An off-centre donor in a parabolic well and a parallel magnetic field

The confinement has ω_x = 0.25, and B = 1 lies along z. In effective atomic units and without spin, H = ½(p + A)² + 0.03125(x − 0.5)² − 1/r, with A = (0, x, 0). Enclose E, the lowest level with even parity under z → −z, in the 3D continuum.

Bounds, including intermediate ones, are rounded outwards (lower ones down, upper ones up). Gaps and percentages come from the printed numbers.

Expanded, H = H₀ − 1/r with H₀ = ½p² + 0.53125x² − 0.03125x + x p_y + 0.0078125. Its normal modes have Ω⁴ − 1.0625Ω² = 0, or Ω = 0 and 1.0308, and motion along z is free. So its spectrum in the sector starts at E₀ ≈ 0.5154.

By the diamagnetic inequality, 0.475(p + A)² − 1/r ≥ −0.5/0.95. The rest of H is at least 0.0374, so E ≥ −0.4890. Giving 0.027p² to the attraction puts its level n = 1 at −0.5/0.054. Then H₀ − 0.027p² has Ω⁴ − 1.00513Ω² = 0, or Ω = 0 and 1.0026; and a classical minimum of −27/328, so it's at least 0.4189. Together, E ≥ −8.8404. From above, the trial function e^(−λr) with nℓ, m = 1s, 0 has ⟨H⟩ = 0.5λ² − λ + 0.0078125 + 0.53125/λ², and λ = 1.4 gives E ≤ −0.1411.

To prove E ≥ ε, show that H − ε has no negative eigenvalue. For a share t of the kinetic energy, write H − ε = [t(p² + λ²)/2 − 1/r] + W. The bracket is diagonal in the Sturmians, which are Coulomb functions with the common exponent λ and ⟨1/r⟩ = 1. Its entries are tλn − 1, with n = radial nodes + ℓ + 1, so only the first few are negative. If W ≥ 0, then W ≥ WP(PWP)⁻¹PW for any projector P (Aronszajn), and with P on a few Sturmians that leaves a finite matrix. For one function φ, with w = ⟨s, Wφ⟩ on each Sturmian s, the determinant changes sign, so that one negative eigenvalue is lifted, if ⟨φ, Wφ⟩ + Σw²/(tλn − 1) < 0. Sturmians left out of a table have w = 0.

Take t = 0.051, λ = 12 and ε = −3.3. Then H₀ − 0.0255p² has Ω⁴ − 1.00831Ω² = 0, or Ω = 0 and 1.00415; and a classical minimum of −51/1064, so it's at least 0.45414. That is at least ε + tλ²/2 = 0.372, so W ≥ 0. For the single Sturmian φ with nℓ, m = 1s, 0,
  Wφ = [11.388/r − 68.6921875 + 0.53125x² − 0.03125x + x p_y]φ.
The table has each operator's element between s and φ at λ = 1. By scaling, w is their sum with the weights −68.6921875/12 ≈ −5.7243, 0.53125/12³ ≈ 3.0744e-4, −0.03125/12² ≈ −2.1701e-4 and 1/12 ≈ 0.083333, plus 11.388 for s = φ.
s (nℓ, m) | overlap | x² | x | x p_y | w | tλn − 1 | w²/(tλn − 1)
1s, 0 | 1 | 1 | 0 | 0 | 5.664 | −0.388 | −82.68
2s, 0 | −√2/2 | −3√2/2 | 0 | 0 | 4.047 | 0.224 | 73.12
2p, 1 | 0 | 0 | −1 | 0 | 2.170e-4 | 0.224 | 2.1e-7
2p, −1 | 0 | 0 | 1 | 0 | −2.170e-4 | 0.224 | 2.1e-7
3s, 0 | 0 | √3 | 0 | 0 | 5.325e-4 | 0.836 | 3.4e-7
3p, 1 | 0 | 0 | 1/2 | 0 | −1.085e-4 | 0.836 | 1.4e-8
3p, −1 | 0 | 0 | −1/2 | 0 | 1.085e-4 | 0.836 | 1.4e-8
3d, 2 | 0 | 3/2 | 0 | 1/2 | 0.04213 | 0.836 | 0.0021
3d, 0 | 0 | −√6/2 | 0 | 0 | −3.765e-4 | 0.836 | 1.7e-7
3d, −2 | 0 | 3/2 | 0 | −1/2 | −0.04121 | 0.836 | 0.0020
4s, 0 | 0 | −1/2 | 0 | 0 | −1.537e-4 | 1.448 | 1.6e-8
4d, 2 | 0 | −√6/4 | 0 | 0 | −1.883e-4 | 1.448 | 2.4e-8
4d, 0 | 0 | 1/2 | 0 | 0 | 1.537e-4 | 1.448 | 1.6e-8
4d, −2 | 0 | −√6/4 | 0 | 0 | −1.883e-4 | 1.448 | 2.4e-8
The last column and ⟨φ, Wφ⟩ = 5.664 add up to −3.9 < 0. That lifts the bracket's only negative entry, so E ≥ −3.3.

Now P takes all Sturmians with n ≤ N. The upper bound is Rayleigh–Ritz's in the same shells, with its own λ, and both are checked in interval arithmetic.
N | functions | λ | t | lower | upper | gap/binding | seconds, given λ
1 | 1 | 12 | 0.051 | −3.3 | −0.14 | 3.8 | 0.01
2 | 4 | 9 | 0.05 | −1.6 | −0.16 | 1.7 | 0.02
3 | 10 | 8 | 0.045 | −1.03 | −0.271 | 0.92 | 0.02
5 | 35 | 6 | 0.05 | −0.47 | −0.301 | 0.21 | 0.02
7 | 84 | 5 | 0.054 | −0.358 | −0.3067 | 0.062 | 0.04
10 | 220 | 4 | 0.054 | −0.3113 | −0.30782 | 0.0042 | 0.2
14 | 560 | 4 | 0.054 | −0.308038 | −0.307943 | 1.2e-4 | 1
With E₀ ≈ 0.5153882, the binding energy obeys 0.823331 ≤ E₀ − E ≤ 0.823427, and relative gaps use its lower end. The earlier lower bounds fall short of the best upper one by 22% (diamagnetic inequality), 1040% (shared kinetic energy) and 363% (one-function projection). For a host like ZnSe (mass 0.16, permittivity 9) the energy unit is 53.8 meV, so this level lies about 44.3 meV below E₀ at 74.3 T.

Perturbation theory from −1/2 adds 69/128 at first order, and −1.011 (ℓ = 0), −0.002197 (ℓ = 1) and −1829/1536 (ℓ = 2) at second order. Its total, −2.16, is below the best lower bound by 225% of the binding energy.

Keeping only the lowest angular momenta, at N = 10 and the same λ, with t searched afresh:
max ℓ | its weight in ψ at N = 14 (uncertified) | lower | upper
0 | 0.9218 | none found | −0.174
1 | 0.0012 | none found | −0.174
2 | 0.0702 | none found | −0.291
3 | 2.1e-4 | −0.57 | −0.291
4 | 0.0059 | −0.341 | −0.3054

The best Ritz function's moments (uncertified), with the first trial's in brackets, are ⟨1/r⟩ ≈ 1.21 (1.40), ⟨x²⟩ ≈ 0.502 (0.510), ⟨y²⟩ ≈ 0.541 (0.510), ⟨z²⟩ ≈ 0.735 (0.510), ⟨x⟩ ≈ 0.0458 (0) and ⟨L_z⟩ ≈ 0.0177 (0).

Varying the offset, which leaves E₀ the same:
offset | binding at least | at most
0.05 | 0.83034 | 0.83089
0.3 | 0.82785 | 0.82841
0.5 | 0.82333 | 0.82343
0.65 | 0.81841 | 0.81899